Spectral gap of wires joined as a Möbius ladder

The wires are AB, AE, AH, BC, BF, CD, CG, DH, EF, GH of length 1; DE, FG of length 4. The Hamiltonian is −d²/dx², with ψ continuous and outgoing slopes that add up to zero at each vertex, so λ₁ = 0. Bound the gap λ₂. Which wire's length matters most?

Bounds are rounded outwards (lower ones down, upper ones up). Percentages and ratios come from the printed bounds.

No single cut disconnects the graph, so rearrangement compares it with a ring of the same length 18: λ₂ ≥ π²/81 ≥ 0.121.

From above, take ψ linear on each wire, with A = 2, B = 2, C = −4, D = −5, E = 6, F = 6, G = −5, H = −4.

wire | ℓ | ∫ψ′² | ∫ψ | ∫ψ²
AB | 1 | 0 | 2 | 4
AE | 1 | 16 | 4 | 52/3
AH | 1 | 36 | −1 | 4
BC | 1 | 36 | −1 | 4
BF | 1 | 16 | 4 | 52/3
CD | 1 | 1 | −9/2 | 61/3
CG | 1 | 1 | −9/2 | 61/3
DE | 4 | 121/4 | 2 | 124/3
DH | 1 | 1 | −9/2 | 61/3
EF | 1 | 0 | 6 | 36
FG | 4 | 121/4 | 2 | 124/3
GH | 1 | 1 | −9/2 | 61/3
all | 18 | 337/2 | 0 | 740/3

Its mean is zero, so λ₂ ≤ (337/2)/(740/3) = 1011/1480 ≤ 0.6832.

On all such functions, ∫ψ′² − 0.66∫ψ² has the diagonal (2.34, 2.34, 2.34, 0.93, 0.93, 0.93, 0.93, 2.34) and the off-diagonals −1.11 for ℓ = 1 and −0.69 for ℓ = 4. Of its pivots 2.34, 1.81, 1.66, 0.188, −4.17, 2.25, 0.602, 0.331, one is negative, so these functions' gap exceeds 0.66. The rest of a general ψ vanishes at the vertices, adds its energy without a cross term, and costs at least π²/16. By Cauchy–Schwarz, 1/λ₂ ≤ 1/0.66 + 16/π², so λ₂ ≥ 0.3188. Dividing the wires into equal elements, the same two arguments give:

length | nodes | lower | upper | width/upper | time
1 | 14 | 0.398 | 0.416 | 4.3% | 1 ms
1/2 | 32 | 0.4009 | 0.4051 | 1.0% | 2 ms
1/4 | 68 | 0.4015 | 0.4026 | 0.27% | 4 ms
1/8 | 140 | 0.40164 | 0.40191 | 0.067% | 10 ms

On a wire of length ℓ, a solution of energy k² is fixed by its end values, which allows an exact count. The number of levels below k² is Σ⌊kℓ/π⌋ plus the number of negative Gaussian pivots of the vertex matrix with diagonal Σ cot kℓ and off-diagonals −1/sin kℓ.

Here every kℓ is below π, so only the pivots count.

k | pivots, A to H | count
0.63379 | 4.08, 3.38, 3.24, 0.399, −8.99, 1.75, 0.027, 0.025 | 1
0.6338 | 4.08, 3.38, 3.24, 0.399, −8.99, 1.75, 0.026, −0.062 | 2

The count alone gives 0.401689 ≤ λ₂ ≤ 0.401703, and its lower bound is 3.3 times the first one.

Shortening a wire cannot lower λ₂. Here each in turn loses a length of 1/2.

wire | trial ψ at its vertices | new λ₂ ≥ | new λ₂ ≤ | change of midpoint
DE | −5, 6 | 0.43901 | 0.43902 | +9.3%
FG | 6, −5 | 0.43901 | 0.43902 | +9.3%
AH | 2, −4 | 0.40206 | 0.40207 | +0.09%
BC | 2, −4 | 0.40206 | 0.40207 | +0.09%
AE | 2, 6 | 0.40546 | 0.40547 | +0.94%
BF | 2, 6 | 0.40546 | 0.40547 | +0.94%
CD | −4, −5 | 0.41909 | 0.41910 | +4.3%
CG | −4, −5 | 0.41389 | 0.41390 | +3.0%
DH | −5, −4 | 0.41389 | 0.41390 | +3.0%
GH | −5, −4 | 0.41909 | 0.41910 | +4.3%
AB | 2, 2 | 0.40494 | 0.40495 | +0.81%
EF | 6, 6 | 0.43137 | 0.43138 | +7.4%

Among these, the largest rise is 9.3%, for DE or FG.